Temple and Schur bounds for Fe₄ as a sulfide-bridged cubane

Sites 1, 4 are Fe²⁺ (s = 2); sites 2, 3 are Fe³⁺ (s = 5/2). H = Σ J Sᵢ·Sⱼ over 6 bonds (model values, cm⁻¹):
J = 300 on 2–3
J = 120 on 2–4
J = 100 on 1–2, 1–3, 3–4
J = 50 on 1–4
Bound E(S), the lowest energy of total spin S, and find the ground state's spin.

Bounds are rounded outwards (lower ones down, upper ones up), and the squared elements w and the terms of Schur's sum are rounded up. Errors and differences come from the printed numbers.

With S(…) summing spins, H is H₀ = 50 S₁·S₄ + 300 S₂·S₃ + 100 S(1,4)·S(2,3) plus V = 20 S₂·S₄. If S(1,4) and S(2,3) have spins a and b, H₀ has Kambe's levels ε = −25 a(a+1) + 100 b(b+1) + 50 S(S+1) − 2925. Also 20 S₂·S₄ ≥ −20×2×(5/2 + 1) = −140.

By Weyl, a sector's nth level is at least its nth ε − 140; ρ is this bound for n = 2. Its first Kambe state has ⟨H⟩ = η ≥ E, where each bond of V adds J × projection factors × the dot product of the groups it joins. V's squared elements w to other states follow from 6j symbols, and only nonzero ones are listed. Temple gives E ≥ η − Σw/(ρ − η) if η < ρ. The Schur complement gives E ≥ L if L < ρ and Σ w/(ε − 140 − L) ≤ η − L.

S = 0, 5 multiplets: (a, b) = (0, 0) at ε = −2925, (1, 1) at −2775, (2, 2) at −2475, (3, 3) at −2025, …
  η = −2925 + 0 = −2925, and ρ = −2915.
  To (1, 1) at −2775: w = 20²×35/2 = 7000
  Temple: E ≥ −2925 − 7000/10 ≥ −3625.0, worse than Weyl's −3065.
  Schur: L = −3003.9 works, as 7000/88.9 ≤ 78.75 ≤ 78.9.

S = 1, 13 multiplets: (a, b) = (1, 0) at ε = −2875, (2, 1) at −2775, (1, 1) at −2675, (0, 1) at −2625, …
  η = −2875 + 0 = −2875, and ρ = −2915.
  To (2, 1) at −2775: w = 20²×245/24 < 4084
  To (1, 1) at −2675: w = 20²×35/24 < 583.4
  To (0, 1) at −2625: w = 20²×35/6 < 2334
  Temple fails, as η ≥ ρ.
  Schur: L = −2967.8 works, as 4084/52.8 + 583.4/152.8 + 2334/202.8 ≤ 77.35 + 3.82 + 11.51 = 92.68 ≤ 92.8.

S = 2, 18 multiplets: (a, b) = (2, 0) at ε = −2775, (3, 1) at −2725, (2, 1) at −2575, (4, 2) at −2525, …
  η = −2775 + 0 = −2775, and ρ = −2865.
  To (3, 1) at −2725: w = 20²×7 = 2800
  To (2, 1) at −2575: w = 20²×35/8 = 1750
  To (1, 1) at −2475: w = 20²×49/8 = 2450
  Temple fails, as η ≥ ρ.
  Schur: L = −2893.2 works, as 2800/28.2 + 1750/178.2 + 2450/278.2 ≤ 99.3 + 9.83 + 8.81 = 117.94 ≤ 118.2.

Diagonalization certifies −2965.907 ≤ E(0) ≤ −2965.906. Errors from that upper end, relative to η − E ≈ −2925 + 2965.906 = 40.906, with Schur and Ritz keeping the lowest Kambe states exactly:
  Weyl: ≥ −3065 (242%)
  Temple: ≥ −3625.0 (1611%)
  1 state: ≥ −3003.9 (93%), ≤ −2925 (100%)
  2 states: ≥ −2966.49 (1.4%), ≤ −2964.0 (4.7%)
  3 states: ≥ −2965.909 (<0.01%), ≤ −2965.894 (0.029%)
Second-order perturbation theory, −2925 − 7000/150 ≈ −2971.7, is too low by 14% of η − E.

For other spins Weyl gives E(3) ≥ −2765 from (3, 0), E(4) ≥ −2565 from (4, 0), E(5) ≥ −1865 from (4, 1), and no less for the rest. That leaves S = 0 and 1 open. With every sector diagonalized, E(0) ≤ −2965.906 and any other spin has E ≥ −2919.37, so 0 is lowest, by at least 46.536 cm⁻¹.